Building the Kantorovich potential of four electrons on 8 sites of a body-centred cubic lattice

A finite lattice model has four electrons, at most one per site. With coordinates in units of 1/√3, the sites are A (2,3,0), B (1,2,1), C (3,2,1), D (0,1,2), E (2,1,2), F (0,3,2), G (1,0,3), H (1,2,3). The Coulomb pair energy 120/r is rounded to w = 120, 104, 73, 63, 60, 48 at squared distances r² = 1, 4/3, 8/3, 11/3, 4, 19/3. The mean occupations are ρ = A 0.2, B 0.9, C 0.3, D 0.5, E 0.8, F 0.4, G 0.2, H 0.7. A plan is a mixture of configurations (lists of occupied sites) with these means, and V is the least mean repulsion of any plan. No quantum state with these occupations has less.

The pair energies are
    B   C   D   E   F   G   H
A 120 120  60  73  73  48  63
B     104 120 120 120  73 104
C          63 120  63  60  73
D             104 104 120 120
E                  73 120 120
F                      63 120
G                         104

Given any potential u on the sites, call a configuration's repulsion minus its sum of u its net energy. If c is the lowest of the 70 net energies, averaging gives V ≥ c + Σ u_i ρ_i. Start from the Hartree potential Σ_{j≠i} w_ij ρ_j, rounded: u = A 315, B 347, C 333, D 372, E 348, F 349, G 347, H 353. The lowest is CDFG, with c = 473 − 333 − 372 − 349 − 347 = −928, so V ≥ −928 + 1395.7 = 467.7.

If every lowest configuration has at most k electrons in a set S, but ρ(S) > k, raising u on S by δ gains δ(ρ(S) − k), until a fuller configuration ties. Each step scans many sets for an S with a large gain. It lists the configurations that are lowest, then one that ties with them soonest and its present net energy. A site written twice counts double, and is raised by 2δ.
1. S = BCDEH has ρ = 3.2 but gets 2 from CDFG. CDEF has 3 there, at 527 − 333 − 372 − 348 − 349 = −875, so δ = 53. Now u = (315, 400, 386, 425, 401, 349, 347, 406), c = −1034, V ≥ 531.3.
2. S = BEFH has ρ = 2.8 but gets at most 2 from CDEF, CDFG. CEFH has 3 there, at 569 − 386 − 401 − 349 − 406 = −973, so δ = 61. Now u = (315, 461, 386, 425, 462, 410, 347, 467), c = −1156, V ≥ 580.1.
3. S = ABDEG has ρ = 2.6 but gets at most 2 from CDEF, CEFH. ADEH has 3 there, at 540 − 315 − 425 − 462 − 467 = −1129, so δ = 27. Now u = (342, 488, 386, 452, 489, 410, 374, 467), c = −1210, V ≥ 596.3.
4. S = ABCEFGH has ρ = 3.5 but gets 3 from ADEH, CDEF. BCGH has 4 there, at 518 − 488 − 386 − 374 − 467 = −1197, so δ = 13. Now u = (355, 501, 399, 452, 502, 423, 387, 480), c = −1249, V ≥ 602.8.
5. S = ABCE has ρ = 2.2 but gets 2 from ADEH, BCGH, BEFH, CDEF. BCEH has 3 there, at 641 − 501 − 399 − 502 − 480 = −1241, so δ = 8. Now u = (363, 509, 407, 452, 510, 423, 387, 480), c = −1265, V ≥ 604.4.
6. S = BDEG has ρ = 2.4 but gets 2 from ADEH, BCEH, BCGH, BEFH, CDEF. BDEH has 3 there, at 688 − 509 − 452 − 510 − 480 = −1263, so δ = 2. Now u = (363, 511, 407, 454, 512, 423, 389, 480), c = −1269, V ≥ 605.2.
7. S = ABDFG has ρ = 2.2 but gets at most 2 from ADEH, BCEH, BCGH, BDEH, BEFH, CDEF. BEFG has 3 there, at 569 − 511 − 512 − 423 − 389 = −1266, so δ = 3. Now u = (366, 514, 407, 457, 512, 426, 392, 480), c = −1275, V ≥ 605.8.
8. S = ABCE has ρ = 2.2 but gets 2 from ADEH, BCGH, BDEH, BEFG, BEFH, CDEF. ABEH has 3 there, at 600 − 366 − 514 − 512 − 480 = −1272, so δ = 3. Now u = (369, 517, 410, 457, 515, 426, 392, 480), c = −1281, V ≥ 606.4.
9. S = ABBCDF has ρ = 3.2 but gets at most 3 from ABEH, ADEH, BCEH, BCGH, BDEH, BEFG, BEFH, CDEF. BCDH has 4 there, at 584 − 517 − 410 − 457 − 480 = −1280, so δ = 1. Now u = (370, 519, 411, 458, 515, 427, 392, 480), c = −1284, V ≥ 606.6.

The lowest configurations can now be mixed into ρ, and such a plan attains the bound:
probability | configuration | repulsion | sum of u
0.2 | ABEH | 120 + 73 + 63 + 120 + 104 + 120 = 600 | 1884
0.2 | BCDH | 104 + 120 + 104 + 63 + 73 + 120 = 584 | 1868
0.2 | BDEH | 120 + 120 + 104 + 104 + 120 + 120 = 688 | 1972
0.2 | BEFG | 120 + 120 + 73 + 73 + 120 + 63 = 569 | 1853
0.1 | BEFH | 120 + 120 + 104 + 73 + 120 + 120 = 657 | 1941
0.1 | CDEF | 63 + 120 + 63 + 104 + 104 + 73 = 527 | 1811
Hence V = 0.2·600 + 0.2·584 + 0.2·688 + 0.2·569 + 0.1·657 + 0.1·527 = 606.6, which is 90.9 below the mean field, Σ_{i<j} w_ij ρ_i ρ_j = 697.5. Relative to that 90.9, the gap was 153% initially, 29% after step 2, 2.4% after step 5, 0.88% after step 7 and 0.22% after step 8.

Other starting points would have given:
trial potential | u, rounded | lowest | V ≥ | gap
zero | 0, 0, 0, 0, 0, 0, 0, 0 | ACFG | 427 | 198%
the Fermi–Amaldi potential, 3/4 of Σ_{j≠i} w_ij ρ_j | 236, 260, 250, 279, 261, 261, 260, 265 | ACFG | 466.4 | 154%
the potential of ρ less the one unit of charge nearest the site (its own first) | 219, 335, 249, 312, 324, 277, 251, 317 | ADEF | 573.1 | 37%